An organic radical with 15 nuclei, in a field

An electron spin 1/2 has H = 200 Sᶻ + Σ A S·I (model values, MHz) with 4 × ¹³C (I = 1/2, A = 50), 2 × ¹H (I = 1/2, A = 20), 3 × ¹H (I = 1/2, A = 4), 2 × ¹⁴N (I = 1, A = 1) and 4 × ¹H (I = 1/2, A = −60). Bound the lowest energy E at M = Sᶻ + Σ Iᶻ = −4, 0 and 5.

Bounds are rounded outwards (lower ones down, upper ones up), and the pieces' minima and the coefficients in Hψ/ψ are rounded down. Gains and percentages come from the printed bounds.

A star of bonds has no sign problem, so by Perron–Frobenius each group's total spin K is maximal in the lowest state, K = (2, 1, 3/2, 2, 2). Give each a piece A S·K + βSᶻ − μm, with m = Sᶻ + Kᶻ. These sum to H − μM if Σβ = 200 + 4μ, and then E ≥ μM + the sum of their minima. Their lower Breit–Rabi levels are −A/4 − μm − ½√(A²(K+½)² + 2Aβm + β²), or AK/2 ± β/2 − μm in the stretched states m = ±(K+½). With μ = 0, β = (137, 49, 11, 3, 0) gives E ≥ −129.701 − 37.715 − 9.262 − 2.713 − 60.000 = −239.391 at every M.

Barta's bound is E ≥ min Hψ/ψ for any ψ > 0, with the off-diagonal elements made negative. View a group as 2K qubits with n up, and take ψ = Π zⁿ. To the diagonal energy, flip-flops add −Σ|A|z(2K − n)/2 with the electron up, and −Σ|A|n/(2z) with it down.

M = −4. The basis state Sᶻ = −1/2, Kᶻ = (2, 0, −3/2, −2, −2) gives E ≤ −(200 + 50×2 − 4×3/2 − 1×2 + 60×2)/2 = −206. With μ = −13.1 the minima are:
  A = 50, β = 143, at m = 3/2: −12.5 + 19.65 − ½√(125² + 21450 + 143²) ≥ −112.771
  A = 20, β = 71, at m = −1/2: −5 − 6.55 − ½√(30² − 1420 + 71²) ≥ −45.170
  A = 4, β = −6, at m = −2 (stretched): 3 + 3 − 26.2 ≥ −20.200
  A = 1, β = −11, at m = −5/2 (stretched): 1 + 5.5 − 32.75 ≥ −26.250
  A = −60, β = −49.4, at m = −5/2 (stretched): −60 + 24.7 − 32.75 ≥ −68.050
So E ≥ −112.771 − 45.170 − 20.200 − 26.250 − 68.050 + 52.4 = −220.041. With z = (2.07, 1.45, 0.134, 0.0305, 1), Hψ/ψ is at least:
  electron up, Σn = 4: −260.865 + 76.75n₁ + 24.5n₂ + 2.268n₃ + 0.515n₄, least at (0, 0, 0, 0, 4): −260.865
  electron down, Σn = 5: −96 − 37.078n₁ − 16.897n₂ − 16.926n₃ − 16.894n₄, least at (4, 0, 1, 0, 0): −261.238
So E ≥ −261.238 by Barta. Diagonalizing 167 states certifies [−214.888, −214.887], with ⟨Kᶻ⟩ ≈ (1.89, 0.03, −1.50, −2.00, −1.95).

M = 0. The basis state Sᶻ = −1/2, Kᶻ = (2, 1, 3/2, −2, −2) gives E ≤ −(200 + 50×2 + 20×1 + 4×3/2 − 1×2 + 60×2)/2 = −222. With μ = −1.5 the minima are:
  A = 50, β = 137, at m = 3/2: −12.5 + 2.25 − ½√(125² + 20550 + 137²) ≥ −127.451
  A = 20, β = 50, at m = 1/2: −5 + 0.75 − ½√(30² + 1000 + 50²) ≥ −37.417
  A = 4, β = 12, at m = 1: −1 + 1.5 − ½√(8² + 96 + 12²) ≥ −8.218
  A = 1, β = 2, at m = −5/2 (stretched): 1 − 1 − 3.75 ≥ −3.750
  A = −60, β = −7, at m = −5/2 (stretched): −60 + 3.5 − 3.75 ≥ −60.250
So E ≥ −127.451 − 37.417 − 8.218 − 3.750 − 60.250 = −237.086. With z = (2.07, 2.07, 2.07, 1, 1), Hψ/ψ is at least:
  electron up, Σn = 8: −286.82 + 76.75n₁ + 30.7n₂ + 6.14n₃ + n₄, least at (0, 0, 0, 4, 4): −282.82
  electron down, Σn = 9: −96 − 37.078n₁ − 14.831n₂ − 2.967n₃ − n₄, least at (4, 2, 3, 0, 0): −282.875
So E ≥ −282.875 by Barta. Diagonalizing 404 states certifies [−229.7041, −229.7040], with ⟨Kᶻ⟩ ≈ (1.95, 0.99, 1.50, −2.00, −1.96).

M = 5. The basis state Sᶻ = −1/2, Kᶻ = (2, 1, 3/2, 2, −1) gives E ≤ −(200 + 50×2 + 20×1 + 4×3/2 + 1×2 + 60×1)/2 = −194. With μ = 16.4 the minima are:
  A = 50, β = 81, at m = 3/2: −12.5 − 24.6 − ½√(125² + 12150 + 81²) ≥ −129.750
  A = 20, β = 34, at m = 1/2: −5 − 8.2 − ½√(30² + 680 + 34²) ≥ −39.354
  A = 4, β = 10, at m = 1: −1 − 16.4 − ½√(8² + 80 + 10²) ≥ −25.211
  A = 1, β = 14.6, at m = 3/2: −0.25 − 24.6 − ½√(2.5² + 43.8 + 14.6²) ≥ −32.962
  A = −60, β = 126, at m = −1/2: 15 + 8.2 − ½√(150² + 7560 + 126²) ≥ −83.964
So E ≥ −129.750 − 39.354 − 25.211 − 32.962 − 83.964 + 82 = −229.241. With z = (2.49, 7.72, 42.6, 173, 3.91), Hψ/ψ is at least:
  electron up, Σn = 13: −1378.2 + 87.25n₁ + 87.2n₂ + 87.2n₃ + 87n₄ + 87.3n₅, least at (4, 2, 3, 4, 0): −245.2
  electron down, Σn = 14: −96 − 35.041n₁ − 11.296n₂ − 2.047n₃ − 0.503n₄ + 22.327n₅, least at (4, 2, 3, 4, 1): −244.582
So E ≥ −245.2 by Barta. Diagonalizing 98 states certifies [−211.784, −211.783], with ⟨Kᶻ⟩ ≈ (1.92, 0.99, 1.50, 2.00, −0.96).

Each bound's distance from the upper end of E's enclosure, relative to that end's gain below the basis state. The last two bounds optimize a log ψ that is quadratic in the n's:
M | gain | pieces | Barta | quadratic, lower | quadratic, upper
−4 | 8.887 | 58% | 522% | −216.27 (16%) | −214.859 (0.32%)
0 | 7.704 | 95.8% | 690% | −230.04 (4.4%) | −229.7018 (0.029%)
5 | 17.783 | 98.2% | 188% | −216.16 (25%) | −211.729 (0.30%)